Certifying the spin gap of an 11-site piece of the square lattice in the Hubbard model

The sites, with one orbital each, lie on a square grid:

 1   2   3   4   5
 6   7   8   9  10
        11

The 14 nearest-neighbour bonds are 1–2–3–4–5, 6–7–8–9–10, 1–6, 2–7, 3–8, 4–9, 5–10 and 8–11. The Hamiltonian is H = −t Σ hᵢⱼ + U Σ nᵢ↑nᵢ↓, where hᵢⱼ = Σσ (c†ᵢσ cⱼσ + h.c.) hops along a bond. Here t = 1 and U = 6, so energies are in units of t.

For 11 electrons in this finite lattice model, E(S) is the lowest energy with total spin S. Which spin lies lowest, and by how much?

Bounds are rounded outwards (lower ones down, upper ones up). Gaps and ratios come from the rounded numbers.

The one-electron levels are ±2.799, ±2, ±1.215, ±0.832 and 0 (three times), so 11 free electrons leave an open shell, with three in the three orbitals at 0. That level is spanned by |1⟩ − |5⟩ − |7⟩ + |9⟩, |2⟩ − |4⟩ − |6⟩ + |10⟩ and |1⟩ − |7⟩ + |11⟩. Sites 1, 3, 5, 7, 9 and 11 form one sublattice, against five in the other, so Lieb's theorem gives S = 1/2, but not the size of the gap. The table has the first four of the six possible spins.

S | multiplets | free electrons | E(S) ≤ (Lanczos vector)
1/2 | 104,544 | −13.69 | −5.171
3/2 | 81,675 | −13.69 | −4.857
5/2 | 24,200 | −12.03 | −4.292
7/2 | 2,904 | −9.60 | −3.333

The trial states suggest Δ = E(3/2) − E(1/2) ≈ 0.314, but a positive lower bound on Δ needs a lower bound on E(3/2) above −5.171. We minimize ⟨H⟩ over moments for which ⟨A†B⟩ is a positive semidefinite matrix, and verify the dual solution in interval arithmetic. The sector enters as ⟨A†Z⟩ = 0 for Z = Σnᵢ − 11 and the total Sᶻ − S and S⁺, which annihilate a multiplet's top state. Moments are averaged over particle–hole conjugation and the symmetry (1↔5, 2↔4, 6↔10, 7↔9). Rung 0 draws A and B from 1, cᵢσ, nᵢ, nᵢ↑nᵢ↓, cᵢ↑cᵢ↓ and the spins Sᵢ, and each later rung adds a family, all together with adjoints, spin-rotated images and i ↔ j.

rung | added | moments | seconds | E(1/2) ≥ | E(3/2) ≥ | Δ ≥ | Δ ≤
0 | – | 258 and 258 | 0.1 | −13.691 | −13.691 | −8.520 | 8.834
1 | nᵢ↓cᵢ↑ on the 11 sites | 347 and 347 | 0.1 | −6.529 | −6.056 | −0.885 | 1.672
2 | Sᶻᵢcⱼ↑ + S⁻ᵢcⱼ↓ on the 14 bonds | 807 and 807 | 0.9 | −5.701 | −5.407 | −0.236 | 0.844
3 | Sᶻᵢcₖ↑ + S⁻ᵢcₖ↓ on the 17 pairs i, k two bonds apart | 1799 and 1799 | 5.9 | −5.463 | −5.220 | −0.049 | 0.606
4 | three-site density matrices, ρ ⪰ 0 on the 25 connected triples | 2687 and 2687 | 24 | −5.461 | −5.210 | −0.039 | 0.604
5 | nᵢcⱼ↑ on the 14 bonds | 3569 and 3569 | 41 | −5.445 | −5.187 | −0.016 | 0.588
6 | c†ᵢσ cⱼσ′ and cᵢσ cⱼσ′ on the 14 bonds | 4014 and 4014 | 61 | −5.444 | −5.183 | −0.012 | 0.587

No rung proves Δ > 0: the last leaves 0.326 between the bounds on E(3/2), which is 1.0 times the expected gap. The differences of each rung's two lower bounds, 0.473, 0.294, 0.243, 0.251, 0.258 and 0.261 from rung 1 on, are only estimates. At rung 3, a rotation-invariant mixture with only ⟨S²⟩ ≥ 15/4 has 861 moments and gives E(3/2) ≥ −5.441, a loss of 0.221. Keeping Sᶻ = 3/2 but dropping the condition on S⁺ gives −5.221, a loss of 0.001.

Some uncertified moments at rung 6, beside the symmetry-averaged trial states', are:

moment | S = 1/2, optimum | S = 1/2, trial | S = 3/2, optimum | S = 3/2, trial
⟨Sᶻ₁⟩ | 0.121 | 0.157 | 0.171 | 0.175
⟨Sᶻ₂⟩ | −0.062 | −0.119 | 0.084 | 0.079
⟨Sᶻ₃⟩ | 0.080 | 0.165 | 0.112 | 0.122
⟨Sᶻ₆⟩ | −0.053 | −0.112 | 0.106 | 0.090
⟨Sᶻ₇⟩ | 0.128 | 0.169 | 0.179 | 0.208
⟨Sᶻ₈⟩ | −0.102 | −0.126 | −0.062 | −0.089
⟨Sᶻ₁₁⟩ | 0.254 | 0.270 | 0.370 | 0.363
⟨h₁₂⟩ | 0.692 | 0.651 | 0.679 | 0.645
⟨h₁₆⟩ | 0.747 | 0.745 | 0.726 | 0.719
⟨h₂₃⟩ | 0.751 | 0.681 | 0.699 | 0.655
⟨h₂₇⟩ | 0.535 | 0.537 | 0.524 | 0.498
⟨h₃₈⟩ | 0.521 | 0.507 | 0.560 | 0.514
⟨h₆₇⟩ | 0.725 | 0.690 | 0.676 | 0.626
⟨h₇₈⟩ | 0.639 | 0.566 | 0.654 | 0.617
⟨h₈,₁₁⟩ | 0.783 | 0.815 | 0.662 | 0.684
electrons per orbital at −1.215 | 1.591 | 1.536 | 1.541 | 1.497
electrons per orbital at −0.832 | 1.511 | 1.416 | 1.445 | 1.382
electrons per orbital at 0.000 | 1.000 | 1.000 | 1.000 | 1.000
electrons per orbital at 0.832 | 0.489 | 0.584 | 0.555 | 0.618
electrons per orbital at 1.215 | 0.409 | 0.464 | 0.459 | 0.503

For other values of U the first rungs give these lower bounds on Δ.

U | E(1/2) ≤ | E(3/2) ≤ | difference | rung 1 | rung 2 | rung 3
−8 | −45.708 | −40.199 | 5.509 | 3.569 | 3.874 | 4.080
−2 | −20.154 | −19.237 | 0.917 | 0.435 | 0.507 | 0.623
1 | −11.409 | −11.368 | 0.041 | −0.119 | −0.049 | −0.020
2 | −9.527 | −9.394 | 0.133 | −0.370 | −0.122 | −0.051
4 | −6.828 | −6.541 | 0.287 | −0.770 | −0.215 | −0.076
8 | −4.117 | −3.825 | 0.292 | −0.854 | −0.221 | −0.016
16 | −2.217 | −2.027 | 0.190 | −0.561 | −0.138 | 0.034